The transverse-field Ising model on a 12-site fragment of the body-centred cubic lattice, at Γ = 1

With Pauli matrices on 12 sites, H = C − Γ Σ Xᵢ and C = Σ J ZᵢZⱼ over 16 bonds:
J = 1 on 1–3, 1–4, 2–3, 2–4, 3–5, 3–6, 4–7, 4–8, 5–9, 5–10, 6–9, 6–10, 7–11, 7–12, 8–11, 8–12
Bound the lowest energy E₀.

Bounds are rounded outwards (lower ones down, upper ones up), and the values g(b) are rounded down before they are summed. Errors come from the printed bounds.

C is least, −16, in 2 configurations, such as {1,2,5,6,7,8} down. So −16 − 12×1 = −28 ≤ E₀ ≤ −16. Give each site half of its bonds' energy, of size at most ½Σ|J|. Xᵢ anticommutes with that, so E₀ ≥ −6×√(1² + 1²) − 4×√(1² + 1.5²) − 2×√(1² + 2²) ≥ −20.169.

No off-diagonal element is positive, so E₀ ≥ min Hψ/ψ over configurations, for any ψ > 0 (Barta). Take ψ = r^(C/2) with r = 0.672. If flipping site i raises C by 2bᵢ, then Hψ/ψ = Σ g(bᵢ) with g(b) = −b/2 − 0.672ᵇ, which is at least −2.204 at b = 4, −1.804 at 3, −1.452 at 2, −1.172 at 1, −1 at 0, −0.989 at −1, −1.215 at −2, −1.796 at −3, −2.904 at −4. The worst configuration at each value of C:
C | configurations | down spins of the worst | Hψ/ψ
−16 | 2 | {1,2,5,6,7,8} | 2g(4) + 4g(3) + 6g(2) ≥ −20.336
−12 | 24 | {1,2,5…9} | 2g(4) + 2g(3) + 5g(2) + 2g(1) + g(−2) ≥ −18.835
−10 | 32 | {1,2,5,6,7} | g(4) + 3g(3) + 5g(2) + 2g(0) + g(−3) ≥ −18.672
−8 | 104 | {1,2,3,5,6,7,8} | g(4) + 2g(3) + 4g(2) + 2g(1) + 2g(0) + g(−4) ≥ −18.868
−6 | 288 | {3,7,9,10} | g(4) + 3g(3) + 2g(2) + 4g(0) + g(−2) + g(−3) ≥ −17.531
−4 | 360 | {1,2,5,6} | g(4) + 2g(3) + 4g(2) + g(0) + 2g(−2) + 2g(−3) ≥ −18.642
−2 | 704 | {1,2,3,5,6,7} | g(3) + 3g(2) + 2g(1) + 4g(0) + g(−3) + g(−4) ≥ −17.204
0 | 1068 | {3,9,10} | g(4) + 2g(3) + 2g(2) + 2g(0) + 2g(−2) + 2g(−3) + g(−4) ≥ −19.642
2 | 704 | {7,9,10} | g(3) + 2g(2) + 2g(1) + 2g(0) + 3g(−2) + g(−3) + g(−4) ≥ −17.397
4 | 360 | {5,6} | 2g(3) + 2g(2) + g(0) + 4g(−2) + 2g(−3) + g(−4) ≥ −18.868
6 | 288 | {3,5,9,10} | g(3) + g(2) + 4g(0) + 2g(−2) + 3g(−3) + g(−4) ≥ −17.978
8 | 104 | {9,10} | 2g(2) + 2g(1) + 4g(−2) + 2g(−3) + 2g(−4) ≥ −19.508
10 | 32 | {5} | g(3) + 2g(0) + 5g(−2) + 3g(−3) + g(−4) ≥ −18.171
12 | 24 | {9} | g(2) + 2g(−1) + 5g(−2) + 2g(−3) + 2g(−4) ≥ −18.905
16 | 2 | {} | 6g(−2) + 4g(−3) + 2g(−4) ≥ −20.282
So Barta's bound is E₀ ≥ −20.336.

The eigenvector certifies −18.43540 ≤ E₀ ≤ −18.43539. It has mean X ≈ 0.41, and weight ≈ 0.58 on the 2 minima of C. Optimized Barta and Rayleigh bounds, with sizes counted after symmetry, and errors from that upper end relative to the 2.43539 that it gains below −16:
  log ψ ∝ C (1 parameter): −20.327 (78%) and −17.765 (28%)
  a weight per bond (3 parameters): −20.082 (68%) and −17.842 (24%)
  + ZᵢZⱼ at distance 2 (9 parameters): −18.798 (15%) and −18.206 (9.4%)
  + all ZᵢZⱼ (15 parameters): −18.694 (11%) and −18.358 (3.2%)
  + any function of each bᵢ (18 parameters, 0.1 s): −18.544 (4.5%) and −18.397 (1.6%)
Minimizing ⟨H⟩ subject only to ⟨O†O⟩ ≥ 0 needs no enumeration. It gives −18.795 (15%; 49 moments) with O spanned by 1 and single Paulis, −18.795 (15%; 77 moments) with bond ZZ too and −18.474 (1.6%; 311 moments, 0.2 s) with all bond strings.

The two simple lower bounds at other fields, each retuned:
Γ | anticommutation ≥ | r | Barta ≥ | E₀ ≤
0.25 | −16.30 | 0.442 | −16.40 | −16.15
3 | −39.61 | 0.8518 | −39.64 | −37.44
10 | −121.15 | 0.9514 | −121.15 | −120.40